Casimir inequalities for the spin-(½, 1, 1, ½) Heisenberg tetramerized chain

Each cell n ∈ ℤ has spins aₙ, bₙ, cₙ and dₙ of lengths ½, 1, 1 and ½ (ħ = 1), and

H = Σₙ [2 (aₙ·bₙ + bₙ·cₙ + cₙ·dₙ) + dₙ·aₙ₊₁].

Bound the ground-state energy per cell, e, in exact rationals by adding angular momenta.

Bounds and percentage ranges are rounded outwards (lower ends down, upper ends up), but a fraction's decimal after ≈ is rounded to the nearest. The gap and percentages come from the printed bounds.

Averaged over n, let x = ⟨aₙ·bₙ + cₙ·dₙ⟩/2, y = ⟨bₙ·cₙ⟩ and z = ⟨dₙ·aₙ₊₁⟩, so that e = 4x + 2y + z. A block here is two groups of spins, with one coupling inside each and one between them. The pairs in a group of total length A add up to [A(A + 1) − Σs(s + 1)]/2, and groups of lengths A ≥ B have a scalar product in [−B(A + 1), AB]. A block's lowest level, averaged over its images under the lattice's symmetries, is a linear inequality on the means, and a linear program combines these.

Single bonds give x ≥ −1, y ≥ −2 and z ≥ −3/4, so e ≥ −4 − 4 − 3/4 = −35/4 = −8.75.

Blocks of three spins:
- b₁·(a₁ + c₁) ≥ −1×(3/2 + 1), so x + y ≥ −5/2 (the last optimum had −3).
- d₁·(c₁ + a₂) ≥ −½×(3/2 + 1), so x + z ≥ −5/4 (was −7/4).
Then e = x + 2(x + y) + (x + z) ≥ −1 − 5 − 5/4 = −29/4 = −7.25. An optimal point is x = −1, y = −3/2, z = −1/4. Such blocks of four, five or six gain nothing in x, y and z alone.

All two-group blocks of up to six among seven consecutive spins (ordered a₁, b₁, c₁, d₁, a₂, …), with 15 unknowns, stay at −29/4.

From above, take products of blocks in which two groups at full length are coupled to their least total spin. The projection theorem gives the moments, and a bond between blocks has their product. Periods of 1 and 2 cells were searched.
- Single spins, repeated every cell: point a₁, c₁ up and b₁, d₁ down. Then x = −1/2, y = −1 and z = −1/4, so e ≤ −17/4 = −4.25.
- Pairs, repeated every cell: couple b₁ with a₁ to total spin ½, pointing up, so that ⟨a₁·b₁⟩ = −1, ⟨bᶻ₁⟩ = 2/3 and ⟨aᶻ₁⟩ = −1/6; likewise c₁ with d₁, pointing down. Then x = −1, y = −4/9 and z = −1/36, so e ≤ −59/12 ≈ −4.9167.
- Up to five spins, repeated every cell: couple a₁ + c₁ (spin 3/2) with b₁ + d₁ (spin 3/2) to a singlet, so that, for example, ⟨a₁·d₁⟩ = −5/12, ⟨b₁·c₁⟩ = −5/3 and ⟨a₁·b₁⟩ = −5/6. Then x = −5/6, y = −5/3 and z = 0, so e ≤ −20/3 ≈ −6.6667.

Numerically, locally translation-invariant density matrices on 9 spins certify e ≥ −6.8771 (1 s for the best cluster tried), and a matrix-product state of bond dimension 32 certifies e ≤ −6.8735 (0.5 s). The gap between the rational bounds −29/4 and −20/3 is 0.583, about 8.5% of |e| ≈ 6.8735. By the numerical bounds, the rational lower bound's own error is 63 to 65% of that gap.

The matrix-product state has x = −0.9426, y = −1.5041 and z = −0.0949 (uncertified). Its excess over −29/4 is the sum of each inequality's slack times its multiplier:

inequality | slack | multiplier | product
x ≥ −1 | 0.0574 | 1 | 0.0574
x + y ≥ −5/2 | 0.0533 | 2 | 0.1066
x + z ≥ −5/4 | 0.2125 | 1 | 0.2125

These products, from the rounded means, add up to 0.3765.

With coupling J on the z bonds, e = 4x + 2y + Jz. The inequalities above give:

J | optimal x, y, z | e ≥
0 to 2 | −1, −3/2, −1/4 | −7 − (1/4)J
2 to 8 | −1/2, −2, −3/4 | −6 − (3/4)J